A rational local energy for a linear-plus-cubic potential in three dimensions

(a) A particle in three dimensions has H = −∇² + V with V = 4r³ − r/4 (ħ²/2m = 1). E₀ is its lowest energy with angular momentum ℓ = 1. Bound E₀ by Barta's inequality, with a polynomial factor in the positive function, and by a trial state.
(b) As in (a), with V = 4r³ − r.
(c) As in (a), with V = 4r³ − 2r.

Bounds are rounded outwards (lower ones down, upper ones up). Gaps and percentages come from the rounded numbers as printed.

(a) Writing ψ = rYf(r), with Y a spherical harmonic, makes f a radial function in 5 dimensions, with ∇²f = f″ + 4f′/r and weight r⁴.

If f > 0 and U = Hf/f, the energy of any gf is ∫f²(g′² + Ug²) with the same weight, so E₀ ≥ inf U.

Take f = φ = e^(−2r). Then
  f′/φ = −2
  ∇²f/φ = 4 − 8/r
  U = 4r³ − r/4 − 4 + 8/r
  r(U − 22/3) = 4r⁴ − r²/4 − 34r/3 + 8 = (r − 1)²(4r² + 8r + 4/3) + (125/12)(r − 4/5)² ≥ 0
so E₀ ≥ 22/3 > 7.333.

Take f = (1 − 2r + 15r²/2)φ with φ = e^(−17r/4). It is positive, as 15r²/2 − 2r + 1 = (r − 1)² + 13r²/2. Then
  f′/φ = −255r²/8 + 47r/2 − 25/4
  ∇²f/φ = 4335r²/32 − 2329r/8 + 2305/16 − 25/r
  U = (30r⁵ − 8r⁴ + 17r³/8 − 4319r²/32 + 2327r/8 − 2305/16 + 25/r)/(1 − 2r + 15r²/2)
  r(15r² − 4r + 2)(U − 37/4) = 60r⁶ − 16r⁵ + 17r⁴/4 − 6539r³/16 + 2475r²/4 − 2453r/8 + 50 = (r − 5/12)²[(r − 1)²(60r² + 154r + 1573/6) + 8(r − 5/3)² + 127r/144 + 71/432] + (1/4)(r − 3/2)² + 481r/20736 + 2233/62208 ≥ 0
so E₀ ≥ 37/4 = 9.25.

Upper bound. The mean energy of any trial state is at least E₀. The state f = e^(−a²r²/2) has ⟨rⁿ⁺²⟩/⟨rⁿ⟩ = (n + 5)/(2a²) and ⟨r⟩ = 8/(3√π·a), and kinetic energy 5a²/2. So ⟨H⟩ = 5a²/2 + 32/(√π·a³) − 2/(3√π·a), which has a minimum near a = 1.60, and a = 8/5 gives E₀ ≤ 32/5 + 125/(16√π) − 5/(12√π) < 10.573.

So 9.250 ≤ E₀ ≤ 10.573, a gap of 12% of the height above the bottom of the well (10.6). Numerically (uncertified) E₀ ≈ 10.5450. On the same scale the lower bounds 7.333 and 9.250 miss it by 30% and 12%, and the upper by 0.26%.

(b) Take f = φ = e^(−2r). Then
  f′/φ = −2
  ∇²f/φ = 4 − 8/r
  U = 4r³ − r − 4 + 8/r
  r(U − 55/8) = 4r⁴ − r² − 87r/8 + 8 = 4(r² − 7/8)² + 6(r − 29/32)² + 5/512 ≥ 0
so E₀ ≥ 55/8 > 6.87.

Take f = (1 − r + 8r²)φ with φ = e^(−4r). It is positive, as 8r² − r + 1 = 8(r − 1/16)² + 31/32. Then
  f′/φ = −32r² + 20r − 5
  ∇²f/φ = 128r² − 272r + 120 − 20/r
  U = (32r⁵ − 4r⁴ − 4r³ − 127r² + 271r − 120 + 20/r)/(1 − r + 8r²)
  r(8r² − r + 1)(U − 25/3) = 32r⁶ − 4r⁵ − 4r⁴ − 581r³/3 + 838r²/3 − 385r/3 + 20 = (r − 1)²[r(r − 1/3)²(32r + 244/3) + (400/3)(r − 3/8)² + 71r/27 + 5/4] + 4r⁴/3 ≥ 0
so E₀ ≥ 25/3 > 8.33.

Upper bound, from the last function. Averaging over the normalized φ², ⟨rⁿ⁺¹⟩/⟨rⁿ⟩ = (n + 5)/8, so ⟨r⟩ = 5/8, ⟨r²⟩ = 15/32, ⟨r³⟩ = 105/256, ⟨r⁴⟩ = 105/256, ⟨r⁵⟩ = 945/2048, ⟨r⁶⟩ = 4725/8192 and ⟨r⁷⟩ = 51975/65536. Then
  norm = ⟨64r⁴ − 16r³ + 17r² − 2r + 1⟩ = 105/4 − 105/16 + 255/32 − 5/4 + 1 = 877/32
  kinetic = ⟨1024r⁴ − 1280r³ + 720r² − 200r + 25⟩ = 420 − 525 + 675/2 − 125 + 25 = 265/2
  potential = ⟨256r⁷ − 64r⁶ + 4r⁵ + 8r⁴ − 13r³ + 2r² − r⟩ = 51975/256 − 4725/128 + 945/512 + 105/32 − 1365/256 + 15/16 − 5/8 = 85105/512
and E₀ ≤ (265/2 + 85105/512)/(877/32) < 10.90.

So 8.33 ≤ E₀ ≤ 10.90, a gap of 26% of the height above the bottom of the well (10.0). Numerically (uncertified) E₀ ≈ 9.833. On the same scale the lower bounds 6.87 and 8.33 miss it by 30% and 15%, and the upper by 11%.

(c) Take f = φ = e^(−2r). Then
  f′/φ = −2
  ∇²f/φ = 4 − 8/r
  U = 4r³ − 2r − 4 + 8/r
  r(U − 23/4) = 4r⁴ − 2r² − 39r/4 + 8 = r(r − 1)²(4r + 8) + 10(r − 71/80)² + 79/640 ≥ 0
so E₀ ≥ 23/4 = 5.75.

Take f = (1 − r + 9r²)φ with φ = e^(−4r). It is positive, as 9r² − r + 1 = 9(r − 1/3)² + 5r. Then
  f′/φ = −36r² + 22r − 5
  ∇²f/φ = 144r² − 304r + 130 − 20/r
  U = (36r⁵ − 4r⁴ − 14r³ − 142r² + 302r − 130 + 20/r)/(1 − r + 9r²)
  r(9r² − r + 1)(U − 22/3) = 36r⁶ − 4r⁵ − 14r⁴ − 208r³ + 928r²/3 − 412r/3 + 20 = (r − 1/3)²[(r − 1)²(36r² + 92r + 358/3) + 24(r − 25/18)²] + 2(r − 65/81)² + 2026/6561 ≥ 0
so E₀ ≥ 22/3 > 7.33.

Upper bound. The mean energy of any trial state is at least E₀. The state f = e^(−a²r²/2) has ⟨rⁿ⁺²⟩/⟨rⁿ⟩ = (n + 5)/(2a²) and ⟨r⟩ = 8/(3√π·a), and kinetic energy 5a²/2. So ⟨H⟩ = 5a²/2 + 32/(√π·a³) − 16/(3√π·a), which has a minimum near a = 1.56, and a = 8/5 gives E₀ ≤ 32/5 + 125/(16√π) − 10/(3√π) < 8.93.

So 7.33 ≤ E₀ ≤ 8.93, a gap of 17% of the height above the bottom of the well (9.41). Numerically (uncertified) E₀ ≈ 8.869. On the same scale the lower bounds 5.75 and 7.33 miss it by 33% and 16%, and the upper by 0.65%.